Temple and Lehmann bounds for an attractive power law in the s wave

In the continuum in three dimensions, H = −∇² + V(r) (ħ = 1, mass ½), with V(r) = −1/r^(4/3). Bound the lowest level E with ℓ = 0, using N-term polynomials in r times r e^(−0.7r) or in r² times r e^(−0.09r²) as reduced radial functions. Errors are relative to the binding energy.

Bounds are rounded outwards (lower ones down, upper ones up), and Temple's parameter ρ is rounded down. Errors and the gap come from the printed numbers.

Temple's bound, E ≥ ⟨H⟩ − σ²/(ρ − ⟨H⟩) with σ² = ⟨H²⟩ − ⟨H⟩², follows from (H − E)(H − ρ) ≥ 0. It needs a ρ above ⟨H⟩ and no higher than the rest of this sector's spectrum. Interval arithmetic shows V ≥ 0.08649 − 0.00207636/sinh²(0.11r) − 0.10593 coth(0.11r). That Eckart potential, a constant plus s(s − 1)α²/sinh²(αr) − bα coth(αr) with α = 0.11, s = 0.78 and b = 0.963, adds −b²/(2n + 2s)² − α²(n + s)² to that constant for n nodes. It therefore has its second level at 0.08649 − (0.963/3.56)² − 0.1958² ≈ −0.0250, so take ρ = −0.03. For reference, node counting gives −0.225508 < E < −0.225507. The tables give the N-term Ritz upper bound, that state's variance and Temple bound, and Lehmann's lower bound. Brackets give errors from the middle of the node count's interval.

For u = r e^(−0.7r), Hu/u = −1/r^(4/3) + 1.4/r − 0.49. ⟨1/r^(4/3)⟩ ≈ 0.706924 and ⟨1/r⟩ = 0.7, so ⟨H⟩ ≈ −0.216924. The square is 1/r^(8/3) − 2.8/r^(7/3) + 1.96/r² + 0.98/r^(4/3) − 1.372/r + 0.2401, so ⟨H²⟩ ≈ 3.285546 − 4.156712 + 1.920800 + 0.692785 − 0.960400 + 0.240100 ≈ 1.02212 and σ² ≈ 0.97506. Temple subtracts 0.97506/0.18692 ≈ 5.216.
With u normalized and ru added, the matrices of 1, H and H² are S ≈ [[1, 2.14286], [2.14286, 6.12245]], H ≈ [[−0.216924, −0.491576], [−0.491576, −0.603002]] and G ≈ [[1.02212, 0.749517], [0.749517, 1.90083]]. From the unrounded entries, Ritz's equation is λ² − 0.114756λ − 0.0724164 ≈ 0. Lehmann's bound, the best Temple bound in the span, is the root below ρ of det(G − ρH − λ(H − ρS)), here λ² − 1.43850λ − 13.1701 ≈ 0.
N | Ritz | its σ² | its Temple bound | Lehmann
1 | −0.2169 (3.8%) | 0.975 | −5.44 (2310%) | −5.44 (2310%)
2 | −0.2177 (3.5%) | 0.885 | −4.94 (2090%) | −2.99 (1230%)
3 | −0.22336 (0.95%) | 0.879 | −4.77 (2020%) | −1.194 (429%)
4 | −0.2240 (0.67%) | 0.8837 | −4.78 (2020%) | −1.033 (358%)
6 | −0.22487 (0.28%) | 0.854 | −4.61 (1940%) | −0.633 (181%)
8 | −0.22516 (0.15%) | 0.819 | −4.43 (1860%) | −0.528 (134%)
At N = 8 (0.1 s), the Ritz state's innermost 1% of probability carries over 99% of σ², and its outermost 1% carries under 1%. The node count's ρ = −0.02 would take Lehmann's bound to −0.303 (34%).

For u = r e^(−0.09r²), Hu/u = −1/r^(4/3) + 0.54 − 0.0324r². ⟨1/r^(4/3)⟩ ≈ 0.406052 and ⟨r²⟩ = 25/3 ≈ 8.33333, so ⟨H⟩ ≈ −0.136052. The square is 1/r^(8/3) − 1.08/r^(4/3) + 0.2916 + 0.0648r^(2/3) − 0.034992r² + 0.00104976r⁴, so ⟨H²⟩ ≈ 0.638341 − 0.438537 + 0.291600 + 0.121816 − 0.291600 + 0.121500 ≈ 0.443120 and σ² ≈ 0.424610. Temple subtracts 0.424610/0.106052 ≈ 4.0038.
Adding r²u gives S ≈ [[1, 8.33333], [8.33333, 115.741]], H ≈ [[−0.136052, −1.12987], [−1.12987, 3.76982]] and G ≈ [[0.44312, 0.546817], [0.546817, 11.7316]]. From the unrounded entries, Ritz's equation is λ² − 0.148051λ − 0.0386533 ≈ 0. Lehmann's is λ² + 1.83243λ − 3.20138 ≈ 0.
N | Ritz | its σ² | its Temple bound | Lehmann
1 | −0.13605 (40%) | 0.4246 | −4.14 (1740%) | −4.14 (1740%)
2 | −0.13605 (40%) | 0.4259 | −4.16 (1740%) | −2.93 (1200%)
3 | −0.1708 (24%) | 0.5155 | −3.84 (1600%) | −2.15 (853%)
4 | −0.1728 (23%) | 0.575 | −4.20 (1760%) | −1.67 (641%)
6 | −0.1858 (18%) | 0.700 | −4.68 (1980%) | −1.24 (450%)
8 | −0.193 (14%) | 0.800 | −5.11 (2170%) | −1.008 (347%)
At N = 8 (0.1 s), the Ritz state's innermost 1% of probability carries 94% of σ², and its outermost 1% carries under 1%.

With ρ = −0.03, the tables give at best −0.528 ≤ E ≤ −0.22516, a gap of 134%.